A massless particle in a sum of two powers in two dimensions: local-energy bounds for a nonlocal operator

In the continuum in two dimensions (ħ = c = 1), H = |p| + V(r), where |p| = √(−∇²) and V = r^(3/2) + 4r. Bound the lowest level E for m = 0, |m| = 1 and |m| = 3. Gaps are relative to the kinetic energy.

Bounds are rounded outwards (lower ones down, upper ones up). Gaps come from the printed numbers.

Dividing out r^|m| turns each sector into the radial problem in D = 2 + 2|m| dimensions. The kernel of |p| is negative off the diagonal, so Barta's inequality survives: E ≥ inf L, with L = V + (|p|ψ)/ψ, for any positive ψ. Take ψ = z^h Q(z), with z = a²/(a² + r²), h = (D + 1)/2 and a polynomial Q. Since z^h is the Poisson kernel, |p| acts on it by a derivative in a, and further derivatives give |p|z^(h+j) = z^h Tⱼ(z)/a, with T₀ = 2hz − 1 and Tⱼ₊₁ = Tⱼ + [Tⱼ/2 − (1 − z)(hTⱼ + zTⱼ′)]/(h + j). For each number of terms, a is chosen anew and linear programs choose Q, which is rounded to integers, and interval arithmetic proves each infimum. The tables show L at a few radii, the Ritz upper bound from the same functions, and the gap between the two bounds.

For m = 0, D = 2, and the recursion starts with T₀ = −1 + 3z, T₁ = −1/3 − 2z + 5z², T₂ = −1/5 − 3z/5 − 3z² + 7z³ and T₃ = −1/7 − 12z/35 − 6z²/7 − 4z³ + 9z⁴.
- a = 0.6 and Q = 1 give L = V + (−5 + 15z)/3 ≥ 3.33, tightest at r = 0. This ψ has ⟨|p|⟩ = 5/3 and ⟨V⟩ ≈ 2.2721.
- a = 0.6 and Q = 4 + z give L = V + (−65 + 150z + 75z²)/(9Q) ≥ 3.55, tightest at r ≈ 0 and 0.53.
- a = 0.4 and Q = 11 − 12z + 5z² give L = V + (−40 + 270z − 375z² + 175z³)/(2Q) ≥ 3.66, tightest at r ≈ 0.21 and 0.54.
- a = 0.6 and Q = 1 + 722z − 939z² + 419z³ give L = V + (−11941 − 107232z + 637125z² − 866145z³ + 395955z⁴)/(63Q) ≥ 3.734, tightest at r ≈ 0 and 0.32.
- a = 0.5 and Q = 1 + 1180z − 3307z² + 4460z³ − 3067z⁴ + 865z⁵ give L ≥ 3.769, tightest at r ≈ 0, 0.21 and 0.42.
terms | L(0.08) | L(0.2) | L(0.4) | L(0.8) | L(2) | lower | upper | gap | lower bound's time
1 | 3.59 | 3.72 | 3.65 | 4.05 | 9.57 | 3.33 | 3.939 | 31% | 7 ms
2 | 3.79 | 3.85 | 3.62 | 3.88 | 9.41 | 3.55 | 3.846 | 15% | 0.1 s
3 | 3.83 | 3.67 | 3.70 | 3.94 | 9.40 | 3.66 | 3.846 | 9.5% | 0.2 s
4 | 3.908 | 3.809 | 3.755 | 3.742 | 5.896 | 3.734 | 3.7924 | 3.0% | 0.3 s
6 | 3.870 | 3.770 | 3.771 | 3.777 | 5.894 | 3.769 | 3.7923 | 1.2% | 0.4 s
With up to eight terms Ritz reaches 3.7922, which leaves a gap of 1.2% of the kinetic energy, itself about 1.96.

For |m| = 1, D = 4, and the recursion starts with T₀ = −1 + 5z, T₁ = −1/5 − 2z + 7z², T₂ = −3/35 − 3z/7 − 3z² + 9z³ and T₃ = −1/21 − 4z/21 − 2z²/3 − 4z³ + 11z⁴.
- a = 0.6 and Q = 1 give L = V + (−5 + 25z)/3 ≥ 5.23, tightest at r ≈ 0.75. This ψ has ⟨|p|⟩ = 10/3 and ⟨V⟩ ≈ 2.5440.
- a = 0.8 and Q = 2 + 3z give L = V + (−13 + 20z + 105z²)/(4Q) ≥ 5.54, tightest at r ≈ 0.71.
- a = 0.5 and Q = 14 − 22z + 11z² give L = V + (−738 + 7650z − 13090z² + 6930z³)/(35Q) ≥ 5.64, tightest at r ≈ 0.31 and 0.73.
- a = 0.6 and Q = 8 + 2z − 15z² + 9z³ give L = V + (−264 + 1425z + 1855z² − 5985z³ + 3465z⁴)/(21Q) ≥ 5.67, tightest at r ≈ 0.29 and 0.73.
- a = 0.6 and Q = 1 + 8209z − 25072z² + 34102z³ − 22928z⁴ + 6227z⁵ give L ≥ 5.757, tightest at r ≈ 0.44 and 0.77.
terms | L(0.1) | L(0.3) | L(0.6) | L(1.5) | L(3) | lower | upper | gap | lower bound's time
1 | 6.87 | 6.36 | 5.36 | 7.32 | 15.85 | 5.23 | 5.878 | 22% | 10 ms
2 | 5.91 | 5.97 | 5.59 | 7.52 | 15.92 | 5.54 | 5.818 | 9.2% | 0.2 s
3 | 6.84 | 5.64 | 5.69 | 7.60 | 16.04 | 5.64 | 5.830 | 6.3% | 0.3 s
4 | 5.99 | 5.69 | 5.71 | 7.56 | 15.97 | 5.67 | 5.791 | 4.0% | 0.3 s
6 | 5.876 | 5.759 | 5.763 | 6.731 | 12.520 | 5.757 | 5.7857 | 0.95% | 0.6 s
With up to eight terms Ritz reaches 5.7854, which leaves a gap of 0.94% of the kinetic energy, itself about 3.01.

For |m| = 3, D = 8, and the recursion starts with T₀ = −1 + 9z, T₁ = −1/9 − 2z + 11z², T₂ = −1/33 − 3z/11 − 3z² + 13z³ and T₃ = −5/429 − 12z/143 − 6z²/13 − 4z³ + 15z⁴.
- a = 0.8 and Q = 1 give L = V + (−5 + 45z)/4 ≥ 8.13, tightest at r ≈ 0.98. This ψ has ⟨|p|⟩ = 5 and ⟨V⟩ ≈ 3.6894.
- a = 1 and Q = 1 + z give L = V + (−10 + 63z + 99z²)/(9Q) ≥ 8.39, tightest at r ≈ 0.90.
- a = 0.8 and Q = 6 − 9z + 4z² give L = V + (−845 + 11700z − 18315z² + 8580z³)/(132Q) ≥ 8.45, tightest at r ≈ 0.43 and 0.80.
- a = 0.8 and Q = 5 + 11z − 34z² + 21z³ give L = V + (−34985 + 196335z + 1372635z² − 3384810z³ + 2027025z⁴)/(5148Q) ≥ 8.493, tightest at r ≈ 0.97.
- a = 1 and Q = 2 − 49z + 492z² − 994z³ + 799z⁴ − 226z⁵ give L ≥ 8.565, tightest at r ≈ 0.63 and 1.1.
terms | L(0.15) | L(0.5) | L(1) | L(2) | L(5) | lower | upper | gap | lower bound's time
1 | 10.28 | 9.19 | 8.14 | 11.13 | 30.21 | 8.13 | 8.690 | 12% | 10 ms
2 | 8.88 | 8.76 | 8.43 | 11.44 | 30.39 | 8.39 | 8.619 | 5.1% | 0.2 s
3 | 8.69 | 8.47 | 8.53 | 11.52 | 30.44 | 8.45 | 8.612 | 3.6% | 0.4 s
4 | 10.925 | 8.506 | 8.496 | 11.158 | 30.10 | 8.493 | 8.5896 | 2.2% | 0.4 s
6 | 8.924 | 8.602 | 8.570 | 9.237 | 26.20 | 8.565 | 8.5858 | 0.46% | 0.6 s
With up to eight terms Ritz reaches 8.5858, which leaves a gap of 0.46% of the kinetic energy, itself about 4.49.

The step from m = 0 to |m| = 1 is between 1.964 and 2.017.